Two qubits, and two modes with anisotropic and transverse coupling

With Pauli matrices X, Y, Z and untruncated oscillators a and b, in units of a's quantum,
H = 0.5(Z₁ + Z₂) + a†a + 1.5b†b + [(0.6(X₁ + X₂) − 0.3i(Y₁ + Y₂))a† + h.c.] + 0.6X₂(b + b†).
Bound the ground energy E from below, by sums of squares and by constraints on the ground state's moments.

Bounds are rounded outwards (lower ones down, upper ones up). Gaps and percentages come from the printed numbers, unless stated otherwise.

H is real and commutes with Z₁Z₂(−1)^(a†a + b†b). A Ritz state with up to 16 quanta gives E ≤ −1.85059724, which is S ≈ 0.851 below the uncoupled level at −1.000. Dropping the squares A†A with A = 0.6(X₁ + X₂) − 0.3i(Y₁ + Y₂) + a and 1.5A†A with A = 0.4X₂ + b leaves −1.14 + 0.14(Z₁ + Z₂) − 0.72X₁X₂ − 0.18Y₁Y₂, so E ≥ −2.0400, a gap of 0.22 S.

Any other squares A†A may be dropped too, if what remains acts on the qubits alone. Letting A combine a, a†, b, b† and qubit operators of the same symmetry gives −1.9122, closing 67% of that gap. Further terms in A, the best pair first, with the runners-up in brackets:
Z₁Z₂a and Z₁Z₂a†: −1.8687, 90% closed (in their place, the pair with Y₁Y₂a would reach about −1.8747 and that with Z₂a −1.8808).
Z₁b and Z₁b†: −1.8653, 92% closed (in their place, the pair with Z₂b would reach about −1.8654 and that with iX₁Y₂b −1.8654).

Pruned and rounded, such a certificate is H = R + Σ Qᵢⱼvᵢ†vⱼ, with Q positive semidefinite and given by its lower triangle:
v = (X₁, iY₁, X₁Z₂, iY₁Z₂, Z₁X₂, iZ₁Y₂, a, a†, Z₁b, Z₁Z₂a, Z₁Z₂a†),
Q = [0.15; −0.096, 0.223; −0.001, −0.016, 0.047; 0.003, 0.041, −0.122, 0.324; 0.057, −0.195, 0.056, −0.148, 0.482; −0.044, 0.026, −0.105, 0.279, −0.178, 0.449; 0.115, −0.076, −0.009, 0.025, 0.036, −0.012, 0.097; −0.003, 0.042, 0.001, −0.002, −0.036, −0.012, −0.007, 0.014; 0, 0, 0, 0, 0.6, 0, 0, 0, 1.5; −0.024, 0.05, −0.183, 0.486, −0.264, 0.588, 0.013, −0.007, 0, 0.875; 0.003, −0.042, −0.001, 0.002, 0.036, 0.012, 0.007, −0.013, 0, 0.007, 0.014].
Expanding reproduces H's terms with oscillators, for example:
X₁a: 0.115 − 0.003 + 0.486 + 0.002 = 0.6
iY₁a: 0.076 + 0.042 + 0.183 − 0.001 = 0.3
X₂a: 0.588 + 0.012 = 0.6
iY₂a: 0.264 + 0.036 = 0.3
X₂b: 0.6
a†a: 0.097 + 0.014 + 0.875 + 0.014 = 1
b†b: 1.5
X₁Z₂a: 0.05 − 0.042 − 0.009 + 0.001 = 0
iY₁Z₂a: 0.024 + 0.003 − 0.025 − 0.002 = 0
Z₁X₂a: 0.036 − 0.036 = 0
What remains is R = −1.703 + 0.064(Z₁ + Z₂) − 0.168X₁X₂ − 0.024Y₁Y₂, whose lowest eigenvalue gives E ≥ −1.896. This short version closes 76% of the first gap.

Allowing every A that is linear in the oscillators is the same as minimizing ⟨H⟩ over moments of degree 2 with all ⟨A†A⟩ ≥ 0, and gives −1.8632. An eigenstate also has ⟨[H, O]⟩ = 0, which that optimum violates. Of the most violated cases, these four gain most, with shares from unrounded bounds:
[H, X₁a] = −0.6 − 0.3Z₁ − 0.6X₁X₂ + 0.3iX₁Y₂ − X₁a + iY₁a + 0.6(Z₁a² − Z₁a†a) has the mean 0.048. Imposed alone, it closes 8.8% of what is left.
[H, X₂a] = −0.6 − 0.3Z₂ − 0.6X₁X₂ + 0.3iY₁X₂ − X₂a + iY₂a + 0.6(Z₂a² − Z₂a†a) has the mean 0.034. Imposed alone, it closes 3.4% of what is left.
[H, X₁b] = −0.6X₁X₂ − 1.5X₁b + iY₁b + 0.6(Z₁ab − Z₁a†b) has the mean 0.011. Imposed alone, it closes under 1% of what is left.
[H, iY₁a] = −0.3 − 0.6Z₁ − 0.6iY₁X₂ − 0.3Y₁Y₂ + X₁a − iY₁a − 1.2(Z₁a² + Z₁a†a) has the mean −0.036. Imposed alone, it closes under 1% of what is left.
A ground state has ⟨O†[H, O]⟩ ≥ 0 as well, since O cannot lower its energy. The cases that limit the fourth moments are
O = a²: ⟨1.2(X₁a†²a + X₂a†²a) − 0.6i(Y₁a†²a + Y₂a†²a) + 2a†²a²⟩ ≤ 0.
O = ab: ⟨0.6(X₂a†b†a + X₁a†b†b + X₂a†b†b) − 0.3i(Y₁a†b†b + Y₂a†b†b) + 2.5a†b†ab⟩ ≤ 0.
O = b²: ⟨1.2X₂b†²b + 3b†²b²⟩ ≤ 0.

In the table O runs over the products whose commutator fits the degree, and ⟨Oᵢ†[H, Oⱼ]⟩ is a positive matrix.
constraints | moments | lower bound | gap/S | time
degree 2: squares | 65 | −1.8632 | 0.015 | 20 ms
and [H, O] | 65 | −1.8585 | 0.0093 | 20 ms
and O†[H, O] | 65 | −1.8583 | 0.0091 | 40 ms
degree 4: squares alone | 291 | −1.8632 | 0.015 | 0.3 s
and O†[H, O] for O = a², ab, b² | 291 | −1.8524 | 0.0021 | 0.2 s
and [H, O] | 291 | −1.85098 | 4.5e-4 | 0.3 s
and O†[H, O] | 291 | −1.85059730 | 7.1e-8 | 1 s
Squares of degree 4 alone gain nothing, as their quartic terms cannot cancel. The solver's residuals are bounded with the ground state's ‖aᵏψ‖ ≤ 1.8ᵏ and ‖bᵏψ‖ ≤ 0.4ᵏ, which follow from taking those powers for O. Maximizing ⟨H⟩ under the last row's constraints gives E ≤ −1.8469 with no trial state.

With ⟨H⟩ held below the Ritz bound, the sixth row encloses these moments of the equal mixture of ground states:
moment | first row's optimum (uncertified) | proved
⟨Z₁⟩ | −0.316 | [−0.322, −0.319]
⟨Z₂⟩ | −0.244 | [−0.268, −0.265]
⟨X₁a⟩ | −1.061 | [−1.056, −1.052]
⟨iY₁a⟩ | −0.064 | [−0.047, −0.044]
⟨X₂a⟩ | −1.080 | [−1.074, −1.070]
⟨iY₂a⟩ | −0.084 | [−0.046, −0.042]
⟨X₂b⟩ | −0.374 | [−0.3757, −0.3749]
⟨a²⟩ | 1.240 | [1.246, 1.252]
⟨a†a⟩ | 1.305 | [1.274, 1.282]